Testing ten moments of two boson modes

The a are boson annihilation operators. Does any state have these means?
  (a) ⟨a₂²⟩ = −0.1, ⟨a₂³⟩ = 0.2, ⟨a₁a₂⟩ = 0, ⟨a₁†a₁⟩ = 1.25, ⟨a₂†a₂⟩ = 0.1, ⟨a₂†a₂²⟩ = 0.1, ⟨a₂†a₂³⟩ = 0.1, ⟨a₂†²a₁⟩ = 0.2, ⟨a₂†a₁a₂⟩ = −0.05, ⟨a₂†²a₂²⟩ = 0
  (b) ⟨a₂²⟩ = −0.1, ⟨a₂³⟩ = 0, ⟨a₁a₂⟩ = 0.2, ⟨a₁†a₁⟩ = 0.8, ⟨a₂†a₂⟩ = 1.05, ⟨a₂†a₂²⟩ = −0.1, ⟨a₂†a₂³⟩ = 0, ⟨a₂†²a₁⟩ = 0, ⟨a₂†a₁a₂⟩ = 0.2, ⟨a₂†²a₂²⟩ = 0.2
  (c) ⟨a₂²⟩ = 0.6, ⟨a₂³⟩ = 0, ⟨a₁a₂⟩ = −0.15, ⟨a₁†a₁⟩ = 0.1, ⟨a₂†a₂⟩ = 0.9, ⟨a₂†a₂²⟩ = −0.2, ⟨a₂†a₂³⟩ = 0, ⟨a₂†²a₁⟩ = −0.2, ⟨a₂†a₁a₂⟩ = 0.05, ⟨a₂†²a₂²⟩ = 0.8
  (d) ⟨a₂²⟩ = 0.2, ⟨a₂³⟩ = −0.4, ⟨a₁a₂⟩ = −0.1, ⟨a₁†a₁⟩ = 0.6, ⟨a₂†a₂⟩ = 0.5, ⟨a₂†a₂²⟩ = −0.7, ⟨a₂†a₂³⟩ = −0.7, ⟨a₂†²a₁⟩ = −0.4, ⟨a₂†a₁a₂⟩ = −0.1, ⟨a₂†²a₂²⟩ = 0.6

(a) For A = x₁·a₁† + x₂·a₂ + x₃·a₂†² + x₄·a₂†a₂ with real x, every state has ⟨A†A⟩ = xᵀMx ≥ 0. Here Mᵢⱼ is the real part of ⟨Oᵢ†Oⱼ⟩, for the operators O in A. The given means are real, so the adjoint of each operator has the same mean:
  M₁₁ = 1 + ⟨a₁†a₁⟩; M₁₂ = ⟨a₁a₂⟩; M₁₃ = ⟨a₂†²a₁⟩; M₁₄ = ⟨a₂†a₁a₂⟩
  M₂₂ = ⟨a₂†a₂⟩; M₂₃ = ⟨a₂³⟩; M₂₄ = ⟨a₂†a₂²⟩
  M₃₃ = 2 + 4⟨a₂†a₂⟩ + ⟨a₂†²a₂²⟩; M₃₄ = 2⟨a₂²⟩ + ⟨a₂†a₂³⟩
  M₄₄ = ⟨a₂†a₂⟩ + ⟨a₂†²a₂²⟩
With the given numbers, M = [[2.25, 0, 0.2, −0.05], [0, 0.1, 0.2, 0.1], [0.2, 0.2, 2.4, −0.1], [−0.05, 0.1, −0.1, 0.1]]. No principal 2 × 2 minor is negative. Completing squares,
  20xᵀMx = 2(x₂ + 2x₃ + x₄)² + (1/10)(2x₁ + 20x₃ − 3x₄)² + (1/1115)(223x₁ − 2x₄)² − (403/446)x₄².

The squared forms are independent, so a negative coefficient makes xᵀMx negative for some x, and no state has these means. For example, A = 5a₂ − 5a₂†a₂ − a₂†² demands 2 + 20⟨a₂²⟩ + 54⟨a₂†a₂⟩ − 10⟨a₂³⟩ − 50⟨a₂†a₂²⟩ + 10⟨a₂†a₂³⟩ + 26⟨a₂†²a₂²⟩ ≥ 0, but 2 + 20·(−0.1) + 54·0.1 − 10·0.2 − 50·0.1 + 10·0.1 = −0.6.

(b) With the given numbers, M = [[1.8, 0.2, 0, 0.2], [0.2, 1.05, 0, −0.1], [0, 0, 6.4, −0.2], [0.2, −0.1, −0.2, 1.25]]. Completing squares,
  20xᵀMx = (1/8)(32x₃ − x₄)² + (4/9)(9x₁ + x₂ + x₄)² + (1/1665)(185x₂ − 22x₄)² + (35727/1480)x₄².

No square has a negative coefficient, which proves nothing by itself. But the means are those of (1 + a₂† + 4a₁†a₂† − a₂†²)|0⟩, of squared norm 20.

(c) With the given numbers, M = [[1.1, −0.15, −0.2, 0.05], [−0.15, 0.9, 0, −0.2], [−0.2, 0, 6.4, 1.2], [0.05, −0.2, 1.2, 1.7]]. Completing squares,
  20xᵀMx = (1/18)(−3x₁ + 18x₂ − 4x₄)² + (1/8)(−x₁ + 32x₃ + 6x₄)² + (1/12312)(513x₁ + 26x₄)² + (43948/1539)x₄².

The means pass, and are those of (3 − a₁† − a₂† − a₁†a₂† + 2a₂†²)|0⟩, of squared norm 20.

(d) With the given numbers, M = [[1.6, −0.1, −0.4, −0.1], [−0.1, 0.5, −0.4, −0.7], [−0.4, −0.4, 4.6, −0.3], [−0.1, −0.7, −0.3, 1.1]]. Completing squares,
  10xᵀMx = (1/5)(−x₁ + 5x₂ − 4x₃ − 7x₄)² + (1/30)(−12x₁ − 43x₃ + 6x₄)² + 11(x₁ − 2x₃)² − (377/6)x₃².

No state has these means: A = a₁† + 5a₂ + 3a₂†a₂ + a₂†² demands 3 + 10⟨a₁a₂⟩ + ⟨a₁†a₁⟩ + 12⟨a₂²⟩ + 38⟨a₂†a₂⟩ + 6⟨a₂†a₁a₂⟩ + 2⟨a₂†²a₁⟩ + 10⟨a₂³⟩ + 30⟨a₂†a₂²⟩ + 6⟨a₂†a₂³⟩ + 10⟨a₂†²a₂²⟩ ≥ 0, but 3 + 10·(−0.1) + 0.6 + 12·0.2 + 38·0.5 + 6·(−0.1) + 2·(−0.4) + 10·(−0.4) + 30·(−0.7) + 6·(−0.7) + 10·0.6 = −0.6.